Bounds on the magnetization of the Kondo lattice model on the sawtooth chain at n = 1

Spin-½ electrons move on an infinite one-dimensional lattice with sites A and B in each cell. Each site i also has a localized spin ½, labelled i′. Each cell's bonds, with the far end's cell offset in brackets, are of two types:
  α (base): A–A(1), with t = 1
  β (teeth): A–B, B–A(1), with t = 2
Coordination numbers are 4 for A, and 2 for B.

  H = −Σ_bonds t T_ij + Σ_sites J_K S_i·S_i′,

with T_ij = Σ_σ (c†_iσ c_jσ + h.c.), n_i = n_i↑ + n_i↓ and S_i the spin at i. Here J_K = 3. There is n = 1 electron per site. Let m be twice the total Sᶻ per site, and e(m) the lowest energy per site at that m. How large can m be in a ground state, with and without a field term −b m?

Bounds are rounded outwards (lower ones down, upper ones up), the lines' intercepts down and trial values Φ up. Percentages come from the printed numbers, and the percentage of saturation is rounded up.

Lower bounds come from Anderson's argument. In a symmetry-averaged state equivalent terms have equal means, so one cell of H − μ Σ n_i − 2bSᶻ has the same mean as any cluster operator h with the same total coefficient for each type of term. That mean is at least the lowest level of h over all particle numbers. The coefficients are optimized on the sites A0 B0 A1, and then on A0 B0 A1 B1 A2, there with T_ij and S_i·S_j allowed on further pairs, in 4 s a point. Sites are named by position, so B1 is site B of cell 1. Upper bounds are from matrix-product states of bond dimension up to 56. The gap between the two is given relative to the energy 1.008 that the lowest trial state gains over uncorrelated sites, filled at random so as to minimize just the on-site terms. These have energy −2.250.

At m = 1/2, with sites numbered from 1 as listed, the coefficients on three sites, at μ = 1.37 and b = 0.39, round to
  h = −T_13 − 4(T_12 + T_23)/2 + 3(S_1·S_1′ + S_3·S_3′)/2 + 3 S_2·S_2′ − 1.37(n_1 + n_3)/2 − 1.37 n_2 − 0.78(Sᶻ_1 + Sᶻ_3)/2 − 0.78(Sᶻ_1′ + Sᶻ_3′)/2 − 0.78 Sᶻ_2 − 0.78 Sᶻ_2′.
With 0, 1, 2, … electrons the lowest levels are about −0.78, −6.13, −9.65, −10.011, −9.79, −8.67, −6.26. The proved minimum gives e ≥ [−10.0109 + 1.37 × 2 + 0.39]/2 ≥ −3.441.

At m = 5/3, the coefficients on three sites, at μ = −0.96 and b = 4.913, round to
  h = −T_13 − 4(T_12 + T_23)/2 + 3(S_1·S_1′ + S_3·S_3′)/2 + 3 S_2·S_2′ + 0.96(n_1 + n_3)/2 + 0.96 n_2 − 9.826(Sᶻ_1 + Sᶻ_3)/2 − 9.826(Sᶻ_1′ + Sᶻ_3′)/2 − 9.826 Sᶻ_2 − 9.826 Sᶻ_2′.
The levels are about −9.83, −15.57, −16.17, −16.232, −16.232, −12.67, −5.99. The proved minimum gives e ≥ [−16.2322 − 0.96 × 2 + 4.913 × 10/3]/2 ≥ −0.888.

The table's other lower bounds, including all those on 5 sites, come from separate certificates that are not shown. Unless stated otherwise, what follows uses the better lower bound in each row. Full polarization is m = 2. Each certificate holds at every m, as a line of slope b below e(m).
m | lower bound, 3 sites | lower bound, 5 sites | upper bound | gap | the better bound's line
0 | −3.617 | −3.301 | −3.258 | 4.3% | −3.301
1/2 | −3.441 | −3.163 | −3.053 | 11% | −3.347 + 0.367m
1 | −3.019 | −2.872 | −2.814 | 5.8% | −4.046 + 1.174m
4/3 | −2.490 | −2.145 | −2.027 | 12% | −6.579 + 3.325m
3/2 | −1.707 | −1.567 | −1.476 | 9.0% | −6.975 + 3.605m
5/3 | −0.888 | −0.883 | −0.810 | 7.2% | −9.047 + 4.898m
The fully polarized state is a single product state, with e(2) = 0.75 exactly.

Without a field, no line may lie above a trial energy at the ground state's m. Here the state with m = 0 reaches −3.258, so m ≤ (−3.258 + 3.347)/0.367 ≤ 0.25. That is 13% of saturation at most. By convexity and spin reversal e(0) is the minimum, so full polarization costs at least 0.750 + 3.258 = 4.008 and at most 0.750 + 3.301 = 4.051 per site. To beat the state with m = 5/3, saturation needs b ≥ (0.750 + 0.810)/(1/3) ≥ 4.680.

In a field, m minimizes e − bm. A line a + sm and a trial value Φ of e − bm then require a + (s − b)m ≤ Φ.
  At b = 1 the state with m = 1 reaches −3.814, so m ≥ (−3.814 + 3.347)/(0.367 − 1) ≥ 0.73 and m ≤ (−3.814 + 6.579)/(3.325 − 1) ≤ 1.19.
  At b = 2 the state with m = 1 reaches −4.814, so m ≥ (−4.814 + 4.046)/(1.174 − 2) ≥ 0.92 and m ≤ (−4.814 + 6.579)/(3.325 − 2) ≤ 1.34.
  At b = 3 the state with m = 4/3 reaches −6.027, so m ≥ (−6.027 + 4.046)/(1.174 − 3) ≥ 1.08 and m ≤ (−6.027 + 6.975)/(3.605 − 3) ≤ 1.57.
  At b = 4 the state with m = 5/3 reaches −7.476, so m ≥ (−7.476 + 6.579)/(3.325 − 4) ≥ 1.32 and m ≤ (−7.476 + 9.047)/(4.898 − 4) ≤ 1.75.

Convexity also brackets the field that holds a given m between chords:
  m = 1/2: b ≥ (−3.163 + 3.258)/0.5 ≥ 0.19 and b ≤ (−2.814 + 3.163)/0.5 ≤ 0.70
  m = 1: b ≥ (−2.872 + 3.258) ≥ 0.38 and b ≤ (−2.027 + 2.872)/(1/3) ≤ 2.54
  m = 4/3: b ≥ (−2.145 + 2.814)/(1/3) ≥ 2.00 and b ≤ (−0.810 + 2.145)/(1/3) ≤ 4.01
  m = 3/2: b ≥ (−1.567 + 2.027)/(1/6) ≥ 2.76 and b ≤ (−0.810 + 1.567)/(1/6) ≤ 4.55
  m = 5/3: b ≥ (−0.883 + 1.476)/(1/6) ≥ 3.55 and b ≤ (0.750 + 0.883)/(1/3) ≤ 4.90